Bose–Bose mixture on the chain with third neighbours at filling 1 + 1

Each site of the infinite chain with third neighbours (short bonds join i to i + 1, and long bonds i to i + 3) holds any number of bosons a and b, with n = n_a + n_b. A site has 2 short bonds and 2 long bonds.
H = −Σ_short K_ij − ½ Σ_long K_ij + Σ u_i, with K_ij = a_i†a_j + b_i†b_j + h.c. and u = 2n_a(n_a − 1) + 2n_b(n_b − 1) + 2n_a n_b.
Bound e, the lowest energy per site at mean density ⟨n_a⟩ = 1 and ⟨n_b⟩ = 1.

Bounds and percentage ranges are rounded outwards (lower ends down, upper ends up). Gaps and other percentages come from the printed numbers.

Anderson's bound writes H as a sum of overlapping cluster Hamiltonians h, each at least its lowest level. A chemical potential handles the density: replacing u by v = u − n shifts e by −2. Each h conserves N = Σ n, so small N can be diagonalized (levels at or near the minimum are rounded down, to certified floors). For the tail of large N, h is bounded by a sum of one-site floors, since ±K_ij ≤ n_i + n_j, and minimizing over the composition gives u ≥ (3/2)n² − 2n.
A short bond has h = −K₁₂ + (1/3)(v₁ + v₂). On |ab, ab⟩, |a², b²⟩, |ab², a⟩, |a²b, b⟩, |a²b², 0⟩ (symmetrized) it is [0, 0, −2, −2, 0; 0, 4/3, −√2, −√2, 0; −2, −√2, 4/3, 0, −√2; −2, −√2, 0, 4/3, −√2; 0, 0, −√2, −√2, 4]. For N = 0…6 the lowest levels, with their (N_a, N_b), are 0, −1.333 (1, 0), −2.361 (1, 1), −2.807 (2, 1), −2.9222 (2, 2), −2.395 (3, 2), −1.537 (3, 3). For whole n the floor is 0.5n² − 2n ≥ n − 4.5 on each end, so h ≥ N − 9, which is at least −2 from N = 7 on.
A long bond has 1/2 times the h of a short bond.
So e ≥ 2 − 2.9222 − 1.4611 ≥ −2.384.

Trial states bound e from above. The best Gutzwiller product of one-site states that was found has probabilities P(0), P(1), … ≈ 0.037, 0.262, 0.425, 0.223, 0.048, 0.005, <0.001, … with |⟨a⟩| = 0.94 and |⟨b⟩| = 0.94. From its unrounded amplitudes, on-site energy 3.9945 and hopping −5.3148 give e ≤ −1.320. Products of clusters of 2 sites, holding 1/2 of the short bonds, give −1.361. Matrix-product states of bond dimension 2, 4 and 8 give −1.416, −1.456 and −1.480.

In the table, a cluster's bonds first have equal weights within a class, each with its share of its ends. Then each u, n_a, n_b and bond gets its own weight. The chemical potential is optimized for every entry. Sectors up to the listed N are certified one by one, on symmetric states, which hold the lowest level by Perron–Frobenius. Gaps from the reweighted bounds to −1.480 are relative to T = 5.36, the size of the hopping energy in the matrix-product state.
clusters | sites | N ≤ | states in the largest sector | e ≥ (equal) | e ≥ (reweighted) | gap | seconds
bonds | 2, 2 | 18 | 50 | −2.384 | −2.384 | 17% | 1
pairs of adjacent bonds of one class | 3, 3 | 11 | 300 | −2.007 | −1.988 | 9.5% | 2
4-rings | 4, 4 | 14 | 7200 | −1.840 | −1.839 | 6.7% | 11
4 consecutive sites | 4 | 14 | 7200 | −1.841 | −1.839 | 6.7% | 7

For the 4-rings, leaving the weights of n, of u or of the bonds unoptimized gives −1.839, −1.840 or −1.840. With all weights free, also making equivalent sites agree on every P(n) up to n = 5 adds nothing visible. Thus −1.839 ≤ e ≤ −1.480, and the Gutzwiller bound is too high by 2.9% to 9.7% of T.

With the hopping scaled by s, using reweighted pairs of adjacent bonds of one class:
s | e ≥ | Gutzwiller e ≤
1/4 | 1.652 | 1.988
1/2 | 0.650 | 1.160
3/4 | −0.623 | −0.024
5/4 | −3.395 | −2.671
3/2 | −4.827 | −4.057
2 | −7.732 | −6.891
As e is concave in s, the true hopping energy at s = 1 is at least (−7.732 + 1.48)/1 = −6.252 and at most (−1.48 − 0.65)/0.5 = −4.26.